8 + 12 unequal charges on the sphere S³ with the long-range repulsion −r

20 classical particles lie on the unit sphere in ℝ⁴: 8 of kind A with charge q = 1 and 12 of kind B with charge q = 3. A pair at chord distance r has the energy qq′ times −r. Enclose the lowest total energy E₀.

Bounds are rounded outwards (lower ones down, upper ones up). Unless stated otherwise, gaps come from the printed bounds, and shares of the gap are rounded so that they add up.

With t = x·y = 1 − r²/2, two unit charges have f(t) = −(2 − 2t)^(1/2). The zonal polynomials of S³ are P₁ = t, P₂ = (4t² − 1)/3, P₃ = 2t³ − t, P₄ = (16t⁴ − 12t² + 1)/5, … By the addition theorem, Σ_ij z_i z_j P_k(t_ij) ≥ 0 for any weights z.

First take z = q. Then any h = Σ c_k P_k ≤ f with c₁, c₂, … ≥ 0 gives E₀ ≥ [1936c₀ − 116h(1)]/2, as Σq = 44 and Σq² = 116. That is the Delsarte–Yudin problem for M = 484/29 ≈ 16.69 equal particles. If their low multipoles vanished, a particle's partners would have Σ t^j = M⟨t^j⟩ − 1, with the uniform average ⟨t^j⟩, that is −1, 3.1724, −1, 1.0862, −1, … The best h of degree m touches f at the nodes t of their Gauss or Radau rule, with weights w, and proves 58 Σ w f. The table uses the unrounded t and w.
m | t (w) | f(t) | lower bound
1 | −0.064 (15.69) | −1.459 | −1327.4
2 | −1 (2.89), 0.148 (12.8) | −2.000, −1.305 | −1304.49
3 | −0.578 (6.72), 0.321 (8.97) | −1.777, −1.165 | −1298.426
4 | −1 (0.61), −0.477 (6.85), 0.350 (8.23) | −2.000, −1.719, −1.140 | −1298.003

A single h touches f at the same t for all pairs, whatever their charges. Instead give pairs of the kinds a and b their own h_ab = c_ab + Σ G_k[a, b] P_k ≤ f. If the matrices G_k are positive semidefinite, each multipole term T_k = ½ Σ_ij q_i q_j G_k[a_i, a_j] P_k(t_ij) is nonnegative, and E is a constant plus Σ_pairs qq′(f − h_ab) + Σ T_k. A certificate of degree 4, checked in interval arithmetic, is
h_AA = −1.362591 + 0.76786 P₁ + 0.1759 P₂ + 0.07186 P₃ + 0.02641 P₄
h_AB = −1.363461 + 0.75912 P₁ + 0.16287 P₂ + 0.05415 P₃ + 0.01386 P₄
h_BB = −1.365936 + 0.75048 P₁ + 0.15081 P₂ + 0.04203 P₃ + 0.00728 P₄
The G_k pass an exact positivity test, with determinants 4.0×10⁻⁷, 8.4×10⁻⁷, 8.8×10⁻⁵, 1.7×10⁻⁷. The constant is qq′c_ab for each pair, less ½q² Σ_k G_k[a, a] for each particle:
E₀ ≥ 28 × (−1.362591) + 288 × (−1.363461) + 594 × (−1.365936) − 4 × 1.04203 − 54 × 0.9506 = −1297.69582.

Semidefinite programs give the best certificates. The middle columns are the dual optimum's nearest shell with at least 0.05 partners, as t (partners), and are uncertified.
degree | A around A | A around B | B around B | lower bound | seconds
1 | 0.017 (7) | −0.032 (8) | −0.083 (11) | −1327.2 | 0.08
2 | 0.276 (6.5) | 0.198 (6.25) | 0.115 (9.12) | −1304.35 | 0.1
4 | 0.645 (4.75) | 0.439 (3.08) | 0.275 (6.77) | −1297.695 | 0.2
5 | 0.675 (3.7) | 0.453 (3.1) | 0.271 (6.8) | −1297.651 | 0.3
9 | 0.692 (3.56) | 0.455 (2.89) | 0.28 (6.66) | −1297.595 | 0.5
16 | 0.692 (3.56) | 0.455 (2.89) | 0.28 (6.66) | −1297.595 | 0.6

The best of 800 numerical descents has its nearest pairs in these ranges (up to four in a row).
pairs | t (partners) | energy of all such pairs
A around A | 0.77 to 0.7 (1.5), 0.57 (0.5), 0.16 (1), −0.2 (1) | −39.2437
A around B | 0.56 to 0.34 (3.33), 0.16 (0.33), −0.05 (0.67), −0.12 (0.33) | −398.8860
B around B | 0.36 (0.67), 0.29 to 0.24 (5), 0.18 (0.67), −0.35 (0.33) | −859.3491
So −1297.595 ≤ E₀ ≤ −1297.478. Relative to the correlation energy (the 61.59 saved over random positions), the gap is 0.85% with a single h of degree 4, and with matrices 48% at degree 1, 11% at 2, 0.35% at 4, 0.28% at 5, 0.19% at 9 and 0.19% at 16.

From unrounded values, the last gap comes from f − h on AB pairs (23%), T₅ (18%), f − h on BB pairs (15%), T₃ (13%) and other terms, each no larger (31% in all). In the degree-16 certificate, the top eigenvectors of G₁, G₂, …, times the charges, weight a B 2.96, 2.7, 2.14, 1.26, 0.21 times as much as an A, against the charge ratio 3.